Handy–Bessis bounds for the potential 4/r⁸ − 3r + 2r² (two dimensions, ℓ = 1)

A particle in two dimensions has H = ½p² + V(r), with V = 4/r⁸ − 3r + 2r² and ħ = m = 1. Its angular momentum is ℓ = 1. Bound the lowest level of this sector, E₀.

Bounds, including derived ones, are rounded outwards (lower ones down, upper ones up). Widths and widening factors come from the printed numbers.

The reduced radial function u obeys −0.5u″ + Uu = Eu, with U = 4r⁻⁸ + 0.375r⁻² − 3r + 2r², and vanishes at the origin faster than any power. The lowest state has no node, so μₜ = ∫rᵗu dr are the moments of a positive measure. For a test function h, (H − E)h = R with
  R = −0.5h″ + (2r² − 3r + 0.375r⁻² + 4r⁻⁸ − E)h.
At E = E₀, ∫Ru dr = 0. Taking h = rᵗ for any integer t gives
  2μₜ₊₂ − 3μₜ₊₁ − Eμₜ − 0.125(2t + 1)(2t − 3)μₜ₋₂ + 4μₜ₋₈ = 0
With μ₀ = 1, in terms of E, μ₁, μ₋₁, μ₂, μ₋₂, μ₃, μ₋₃ and μ₋₄,
  μ₋₈ = (8E + 24μ₁ − 16μ₂ − 3μ₋₂)/32
  μ₋₉ = (24 − 16μ₁ + 8Eμ₋₁ + 5μ₋₃)/32
  μ₋₇ = (8Eμ₁ − 3μ₋₁ + 24μ₂ − 16μ₃)/32
  μ₋₁₀ = (−16 + 24μ₋₁ + 8Eμ₋₂ + 21μ₋₄)/32

Their Hankel matrix must be positive, also when weighted by r. Where that fails, some h has R > 0, which the integral above forbids at E₀. At E = 1,
  h = r⁴ − 6r³ + 10r² − 2.5r + 0.4
  h″ = 12r² − 36r + 20
  R = 2r⁶ − 15r⁵ + 37r⁴ − 29r³ − 7.325r² + 17.05r − 6.65 − 0.9375r⁻¹ + 0.15r⁻² + 4r⁻⁴ − 24r⁻⁵ + 40r⁻⁶ − 10r⁻⁷ + 1.6r⁻⁸
R is positive for r > 0, with minimum 0.18 at r ≈ 1.35. As h > 0 too, the local energy E + R/h exceeds E, and E₀ > 1 (Barta).
At E = 2.38,
  h = r⁶ − 13.7r⁵ + 76.7r⁴ − 224r³ + 362.8r² − 325.3r + 159.61 − 39.97r⁻¹ + 4r⁻²
  h″ = 30r⁴ − 274r³ + 920.4r² − 1344r + 725.6 − 79.94r⁻³ + 24r⁻⁴
  R = 2r⁸ − 30.4r⁷ + 192.12r⁶ − 645.494r⁵ + 1200.429r⁴ − 1074.0175r³ + 0.2185r² + 803.444r − 478.7118 − 38.8589r⁻¹ + 54.33375r⁻² − 29.81875r⁻³ + 296.3r⁻⁴ − 896r⁻⁵ + 1451.2r⁻⁶ − 1301.2r⁻⁷ + 638.44r⁻⁸ − 159.88r⁻⁹ + 16r⁻¹⁰
R is positive for r > 0, with minimum 0.016 at r ≈ 1.42. Also h > 0, so E₀ > 2.38.
At E = 3.3,
  h = r⁵ − 10r⁴ + 38r³ − 67.4r² + 56.3r − 21.44 + 3.1r⁻¹
  h″ = 20r³ − 120r² + 228r − 134.8 + 6.2r⁻³
  R = 2r⁷ − 23r⁶ + 102.7r⁵ − 215.8r⁴ + 179.775r³ + 66.89r² − 215.02r + 103.577 + 10.8825r⁻¹ − 8.04r⁻² + 2.0625r⁻³ − 40r⁻⁴ + 152r⁻⁵ − 269.6r⁻⁶ + 225.2r⁻⁷ − 85.76r⁻⁸ + 12.4r⁻⁹
R is positive for r > 0, with minimum 0.072 at r ≈ 2.00. Here h changes sign at r ≈ 0.814 and 2.45. Kept only where h < 0, so that hR < 0, the test function is a trial state of energy below E, so E₀ < 3.3.
The table has the best bounds found as more moments are used, each with an exactly checked h. Diagonalization guides the search for E. The interval's width is relative to the first excitation energy in this sector, E₁ − E₀ ≈ 3.97.

moments | matrix size | E₀ | width | seconds
r⁻⁶ to r⁴ | 6 | ≥ −0.5 | — | 0.03
r⁻⁷ to r⁵ | 7 | ≥ 0.6 | — | 0.03
r⁻⁸ to r⁶ | 8 | ≥ 1.4 | — | 0.04
r⁻⁹ to r⁷ | 9 | [1.98, 3.1] | 0.28 | 0.05
r⁻¹¹ to r⁹ | 11 | [2.410, 2.476] | 0.017 | 0.09
r⁻¹³ to r¹¹ | 13 | [2.453, 2.4617] | 0.0022 | 0.1
r⁻¹⁵ to r¹³ | 15 | [2.45850, 2.45908] | 1.5×10⁻⁴ | 0.2
r⁻¹⁷ to r¹⁵ | 17 | [2.458613, 2.458654] | 1.0×10⁻⁵ | 0.3
r⁻²¹ to r¹⁹ | 21 | [2.45862575, 2.45862597] | 5.5×10⁻⁸ | 0.6

With moments from r⁻¹¹ to r⁹: leaving out the matrix weighted by r widens the interval to [2.40, 2.70], by a factor of 4.5.

Let E* be the lowest level for ℓ = 2. With test functions h,
  R = −0.5h″ + (2r² − 3r + 1.875r⁻² + 4r⁻⁸ − E)h
  2μₜ₊₂ − 3μₜ₊₁ − Eμₜ − 0.125(2t + 3)(2t − 5)μₜ₋₂ + 4μₜ₋₈ = 0
  μ₋₈ = (8E + 24μ₁ − 16μ₂ − 15μ₋₂)/32
  μ₋₉ = (24 − 16μ₁ + 8Eμ₋₁ − 7μ₋₃)/32
  μ₋₇ = (8Eμ₁ − 15μ₋₁ + 24μ₂ − 16μ₃)/32
At E = 2,
  h = r⁴ − 6r³ + 12r² − 8.3r + 2
  h″ = 12r² − 36r + 24
  R = 2r⁶ − 15r⁵ + 40r⁴ − 40.6r³ + 0.775r² + 17.35r + 6.5 − 15.5625r⁻¹ + 3.75r⁻² + 4r⁻⁴ − 24r⁻⁵ + 48r⁻⁶ − 33.2r⁻⁷ + 8r⁻⁸
R is positive for r > 0, with minimum 0.093 at r ≈ 1.42. Also h > 0, so E* > 2.
At E = 3.8,
  h = r⁵ − 10r⁴ + 38.4r³ − 70r² + 62r − 26.1 + 4.3r⁻¹
  h″ = 20r³ − 120r² + 230.4r − 140 + 8.6r⁻³
  R = 2r⁷ − 23r⁶ + 103r⁵ − 217.2r⁴ + 179.955r³ + 69.05r² − 191.9r + 25.03 + 99.91r⁻¹ − 48.9375r⁻² + 7.7625r⁻³ − 40r⁻⁴ + 153.6r⁻⁵ − 280r⁻⁶ + 248r⁻⁷ − 104.4r⁻⁸ + 17.2r⁻⁹
R is positive for r > 0, with minimum 0.049 at r ≈ 2.00. Here h changes sign at r ≈ 0.776 and 2.41, so E* < 3.8.
Moments from r⁻²¹ to r¹⁹ put E* in [3.08800213, 3.08800252], and E* − E₀ in [0.62937616, 0.62937677].